The first electron miniband of a CdZnSe/ZnSe superlattice with four layers in 9.8 nm

At zero in-plane momentum, an electron's envelope u(z) has H = −(d/dz) p (d/dz) + V, with p = (38.1/m) meV nm² for a relative mass m. These model layers repeat without end:

layer | material | d (nm) | V (meV) | m
1 | ZnSe | 1 | 250 | 0.16
2 | Cd0.3Zn0.7Se | 4 | 0 | 0.14
3 | ZnSe | 0.8 | 250 | 0.16
4 | Cd0.3Zn0.7Se | 4 | 0 | 0.14

Enclose miniband 1 for all Bloch vectors, in meV.

All bounds are rounded outwards (lower ones down, upper ones up). Widths, gaps and percentages come from the printed bounds.

A free (Neumann) cut lets u jump, so it can only lower the levels. A hard (Dirichlet) one forces u = 0, and can only raise them. Neither leaves any dependence on the Bloch vector. Cutting all four interfaces leaves boxes with levels V + p(jπ/d)², from j = 0 if free and j = 1 if hard. Here p ≈ 238.1, 272, 238.1, 272 and pπ²/d² ≈ 2350, 168, 3672, 168. Rounded outwards, the free levels start 0, 0 and the hard ones 168, 168.

Cutting through the middles of layers 1 and 3 leaves two wells.

between layers | lowest free levels ≥ | lowest hard levels ≤
1 and 3 | 36.6, 192.4 | 109.4, 438.6
3 and 1 | 36.6, 192.4 | 109.4, 438.6

Sorted, these put miniband 1 in [36.6, 109.4] and miniband 2 above 36.6, which doesn't separate them.

Each level is certified by a count. A layer's solution with end values u and w gives ⟨H − E⟩ = a(u² + w²) − 2buw, where q = √(|E − V|/p), a = pq cot qd and b = pq/sin qd (hyperbolic if E < V). Adding these forms gives an exact Schur complement, a cyclic matrix in which neighbouring interfaces couple by −b (the last by +b if u is antiperiodic). So the levels below E number Σ ⌊qd/π⌋, over layers with E > V, plus that matrix's negative pivots (Wittrick–Williams).

By Floquet theory the bottom of miniband 1 is the first periodic level. At E = 36.6, with p and q unrounded in the later columns:

layer | E − V | q | qd | a | b
1 | −213.4 | 0.9467 | 0.947 | 305.341 | 205.955
2 | 36.6 | 0.3667 | 1.467 | 10.406 | 100.343
3 | −213.4 | 0.9467 | 0.757 | 352.499 | 270.998
4 | 36.6 | 0.3667 | 1.467 | 10.406 | 100.343

From the interface before layer 1, the diagonal is 315.747, 315.747, 362.905, 362.905 and the corner entry −100.343. These rounded entries have pivots 316, 181, 307, 0.40, of the same signs as the exact ones, so the count is 0 + 0 = 0 and the bottom is above 36.6.

The top of miniband 1 is the first antiperiodic level. At E = 58.5:

layer | E − V | q | qd | a | b
1 | −191.5 | 0.8968 | 0.897 | 298.7786 | 208.9683
2 | 58.5 | 0.4636 | 1.855 | −36.7963 | 131.4318
3 | −191.5 | 0.8968 | 0.717 | 347.0524 | 273.5771
4 | 58.5 | 0.4636 | 1.855 | −36.7963 | 131.4318

From the interface before layer 1, the diagonal is 261.9823, 261.9823, 310.2561, 310.2561 and the corner entry 131.4318. These rounded entries have pivots 262, 95.3, 129, −0.0014, of the same signs as the exact ones, so the count is 0 + 1 = 1 and the top is below 58.5.

Bisecting on the same count gives the levels for each choice of cut:

cut at | bottom ≥ | top ≤ | excess over the last row's width | time
every interface | 0 | 168 | 668% | –
every barrier | 36.6 | 109.4 | 233% | 0.1 s
middle of layer 1 only | 36.63 | 58.50 | none to these digits | 52 ms on average
middle of layer 2 only | 36.4 | 61.4 | 14% | –
middle of layer 3 only | 36.6 | 64.3 | 27% | –
middle of layer 4 only | 36.4 | 61.4 | 14% | –
no cut | 36.63 | 58.50 | – | 43 ms

With no cut, the bottom is also at most 36.64 and the top at least 58.49, so the width lies in [21.85, 21.87]. Miniband 2 starts in [64.26, 64.27], so the gap above lies in [5.76, 5.78].